Quantum bond vibrations in a C₁₇H₁₃ skeleton with one six-membered ring, one seven-membered ring and one eight-membered ring

In a Su–Schrieffer–Heeger model without Coulomb terms, 17 π electrons in all, each of spin ½, move on 17 carbon atoms, bonded along 1–2–3–4–5–6–7–1, 3–13–12–11–10–9–8–4, 9–17–16–15–14–10. The one-electron matrix h has −t on each of the 19 bonds, and each t is the coordinate of its own untruncated oscillator, with the potential (t − 1)²/κ and the quantum ω. In units of an unstrained bond's hopping, κ = 1 and ω = 0.05. Enclose the ground energy E, counted from the free oscillators' zero-point energy.

Bounds are rounded outwards (lower ones down, upper ones up), and both terms of a bond's energy are rounded so as to lower it. The tables' gaps come from the printed numbers.

At t = 1, det(x + h) = x¹⁷ − 19x¹⁵ + 146x¹³ − 587x¹¹ − 2x¹⁰ + 1333x⁹ + 20x⁸ − 1715x⁷ − 66x⁶ + 1176x⁵ + 86x⁴ − 360x³ − 36x² + 26x − 2. The occupied Hückel levels are −2.360, −2.096, −1.656, −1.518, −1.343, −1.141, −0.938, −0.151, −0.114, the last singly, which before rounding give −22.521. A Lewis structure that doubles 1–7, 3–13, 4–8, 5–6, 9–17, 10–14, 11–12, 15–16, at t = 2, gives E ≤ −8·3 = −24.

At any geometry the electrons' energy is at least −tr|X|, with X = h − μ, and tr|X| ≤ tr(A + XA⁻¹X)/2 for every matrix A > 0. That is quadratic in the t's, so H lies above a set of softened harmonic oscillators. For μ = 0 and a diagonal A, each atom adds −A/2. A bond gains −ct², with c the mean of 1/A on its two atoms, and its ground energy is −c/(1 − κc) + (ω/2)(√(1 − κc) − 1).
A = 2.5, as in McClelland's bound, gives E ≥ −17·1.25 − 19(0.6667 + 0.0057) = −34.0256. Better, take A = 2.4 on the 13 atoms with two bonds and 2.8 on the four atoms with three bonds:
nine bonds of type 2–2: c = 5/12, 1 − κc = 7/12, energy −0.7143 − 0.006
eight bonds of type 2–3: c = 65/168, 1 − κc = 103/168, energy −0.6311 − 0.0055
two bonds of type 3–3: c = 5/14, 1 − κc = 9/14, energy −0.5556 − 0.005
So E ≥ −(13·2.4 + 4·2.8)/2 − 9·0.7203 − 8·0.6366 − 2·0.5606 = −33.8967.

From above, relaxing the bonds to t = 1 + κp, with p the bond order, moves the levels to −3.68, −3.31, −2.71, −2.45, −2.17, −1.81, −1.54, −0.46, −0.12, at an elastic cost of 6.990. From the unrounded levels, that determinant gives E ≤ −29.402, and mixing in states with one phonon and one electron–hole pair gives E ≤ −29.449 (30 ms). The tables give upper minus lower bound relative to the upper bound's gain over Hückel, here 6.928. The choice A = |X|, with μ at the Fermi level, makes the inequality exact at one geometry, but here μ lies on the half-filled level, so |X| is singular. The first two rows are worked above, and the last bound is a separate certificate with a full matrix A.
A | E ≥ | gap
a number | −34.0256 | 66%
by number of bonds | −33.8967 | 64%
optimized (0.3 s) | −29.888 | 6.3%

The optimized A leaves frequencies of 0.04 to 0.80 times ω. Against the determinant it loses 0.486, 55% of that in the potential's minimum and 45% in zero-point energy, while the phonon admixture gains 0.047. Uncertified:
bonds | relaxed t | mean t in the lower bound
1–2 | 1.63 | 1.62
1–7 | 1.68 | 1.66
2–3 | 1.58 | 1.60
3–4 | 1.28 | 1.34
3–13 | 1.68 | 1.58
4–5 | 1.45 | 1.50
4–8 | 1.79 | 1.68
5–6 | 1.76 | 1.71
6–7 | 1.54 | 1.57
8–9 | 1.37 | 1.46
9–10 | 1.55 | 1.51
9–17, 10–14 | 1.64 | 1.59
10–11 | 1.36 | 1.45
11–12 | 1.80 | 1.70
12–13 | 1.49 | 1.57
14–15, 16–17 | 1.65 | 1.69
15–16 | 1.66 | 1.61

one change | range of relaxed t | E ≥, optimized A | E ≤ | gap
ω = 0.03 | as above | −29.801 | −29.431 | 5.4%
ω = 0.3 | as above | −30.877 | −29.637 | 17%
ω = 0.5 | as above | −31.562 | −29.758 | 25%
ω = 1 | as above | −33.087 | −29.996 | 41%
κ = 0.1 | 1.04 to 1.07 | −23.296 | −23.208 | 13%
κ = 0.2 | 1.08 to 1.14 | −24.032 | −23.895 | 10%
κ = 0.3 | 1.11 to 1.22 | −24.762 | −24.582 | 8.7%
κ = 1.2 | 1.32 to 1.99 | −31.379 | −30.855 | 6.3%
κ = 1.5 | 1.37 to 2.28 | −33.646 | −32.977 | 6.4%